Ising network of six spins with a uniform cavity mode

With Pauli matrices X, Y, Z, and no cut-off on the quanta, whose energy is the unit,
H = h + a†a + gV(a + a†), g = 0.4,
h = 0.25(X₁ + X₂ + X₃ + X₄ + X₅ + X₆) + 0.5(Z₁Z₂ + Z₁Z₅ + Z₁Z₆ + Z₂Z₃ + Z₂Z₅ + Z₂Z₆ + Z₃Z₄ + Z₃Z₅ + Z₃Z₆ + Z₄Z₅ + Z₄Z₆),
V = Z₁ + Z₂ + Z₃ + Z₄ + Z₅ + Z₆.
Enclose the lowest energy E.

Bounds are rounded outwards (lower ones down, upper ones up). Gaps come from the printed numbers.

h has the lowest level −3.039. With |A|² = A†A, dropping |a + gV|² leaves h − 0.16V² ≥ −3.469, where
V² = 6 + 2(Z₁Z₂ + Z₁Z₃ + Z₁Z₄ + Z₁Z₅ + Z₁Z₆ + Z₂Z₃ + Z₂Z₄ + Z₂Z₅ + Z₂Z₆ + Z₃Z₄ + Z₃Z₅ + Z₃Z₆ + Z₄Z₅ + Z₄Z₆ + Z₅Z₆).
The bound ignores the commutators
C = [h, V] = −0.5i(Y₁ + Y₂ + Y₃ + Y₄ + Y₅ + Y₆),
D = [V, C] = −X₁ − X₂ − X₃ − X₄ − X₅ − X₆,
C†C = 1.5 + 0.5(Y₁Y₂ + Y₁Y₃ + Y₁Y₄ + Y₁Y₅ + Y₁Y₆ + Y₂Y₃ + Y₂Y₄ + Y₂Y₅ + Y₂Y₆ + Y₃Y₄ + Y₃Y₅ + Y₃Y₆ + Y₄Y₅ + Y₄Y₆ + Y₅Y₆).

Eigenstates have ⟨[H, Va]⟩ = ⟨(C − V)a − gV²⟩ = 0. Adding cg times this and its adjoint turns the square into |a + g(1 − c)V − gcC|², and leaves h − g²[(1 + c²)V² − c(1 − c)D + c²C†C]. Its lowest level, a lower bound on E for any c, is at least −3.451 at c = 0.05, −3.440 at 0.1, −3.435 at 0.15, −3.437 at 0.2 and −3.445 at 0.25 (near the best of eleven values tried, 20 ms in all). For c = 0.15 the operator is
h − 0.1636V² + 0.0204D − 0.0036C†C = −0.987 + 0.2296(X₁ + X₂ + X₃ + X₄ + X₅ + X₆) − 0.0018(Y₁Y₂ + Y₁Y₃ + Y₁Y₄ + Y₁Y₅ + Y₁Y₆ + Y₂Y₃ + Y₂Y₄ + Y₂Y₅ + Y₂Y₆ + Y₃Y₄ + Y₃Y₅ + Y₃Y₆ + Y₄Y₅ + Y₄Y₆ + Y₅Y₆) + 0.1728(Z₁Z₂ + Z₁Z₅ + Z₁Z₆ + Z₂Z₃ + Z₂Z₅ + Z₂Z₆ + Z₃Z₄ + Z₃Z₅ + Z₃Z₆ + Z₄Z₅ + Z₄Z₆) − 0.3272(Z₁Z₃ + Z₁Z₄ + Z₂Z₄ + Z₅Z₆).

The adiabatic bound works with the coordinate q = (a + a†)/2 instead. The zero-point energy of an oscillator of frequency κ gives a†a ≥ (1 − κ²)q² − (1 − κ)/2, and what is left can be minimized at each q. The lowest level of h + 0.8qV is concave in q, so it lies above its chords, and its slope is at most 4.8 in size. At q = 0, ±0.4, …, ±2.8 it is at least −3.039, −3.421, −3.978, −4.591, −5.235, −5.928, −6.869, −8.368. With κ = 0.35 the worst piece is −2.752 − 1.5325q + 0.8775q² − 0.325, at q ≈ 0.873, so E ≥ −3.747. A finer and wider grid gives −3.744 at κ = 0.35, and a coherent state at q = 0.7 gives E ≤ −3.341.

Ritz gives −3.261 with 1 quantum, −3.350 with 2, −3.3841 with 4 and −3.3856836 with 8. From below, E ≥ x if every 64×64 pivot Fₙ = h + n − x − (n + 1)g²VFₙ₊₁⁻¹V is positive, where a completed square shows Fₙ ≥ n/2 for large n. With that and Ritz at 31 quanta, E is in [−3.3856853, −3.3856852] (0.1 s). Relative to the shift from h's level (≈ 0.347) the gaps are 24% (square), 14% (commutator) and 103% (adiabatic).

uncertified means | h | V² | D | C†C
lowest level at c = 0 | −2.92 | 3.42 | 2.65 | 1.57
at c = 0.15 | −2.91 | 3.49 | 2.42 | 1.56
Ritz state, with ⟨a†a⟩ ≈ 0.47 | −2.86 | 3.53 | 2.00 | 1.72

As g varies, with the lower bounds on the left:
g | square | commutator (c) | adiabatic (κ) | E | coherent state
0.1 | −3.059 | −3.056 (0.2) | −3.126 (0.88) | [−3.052, −3.051] | −3.038
0.2 | −3.124 | −3.113 (0.2) | −3.268 (0.7) | [−3.098, −3.097] | −3.060
0.3 | −3.252 | −3.229 (0.2) | −3.468 (0.5) | [−3.196, −3.195] | −3.139
0.4 | −3.469 | −3.435 (0.15) | −3.744 (0.35) | [−3.386, −3.385] | −3.341
0.6 | −7.569 | −7.567 (0.01) | −8.037 (0) | [−7.541, −7.540] | −7.529
0.8 | −17.582 | −17.582 (0) | −18.073 (0) | [−17.573, −17.572] | −17.570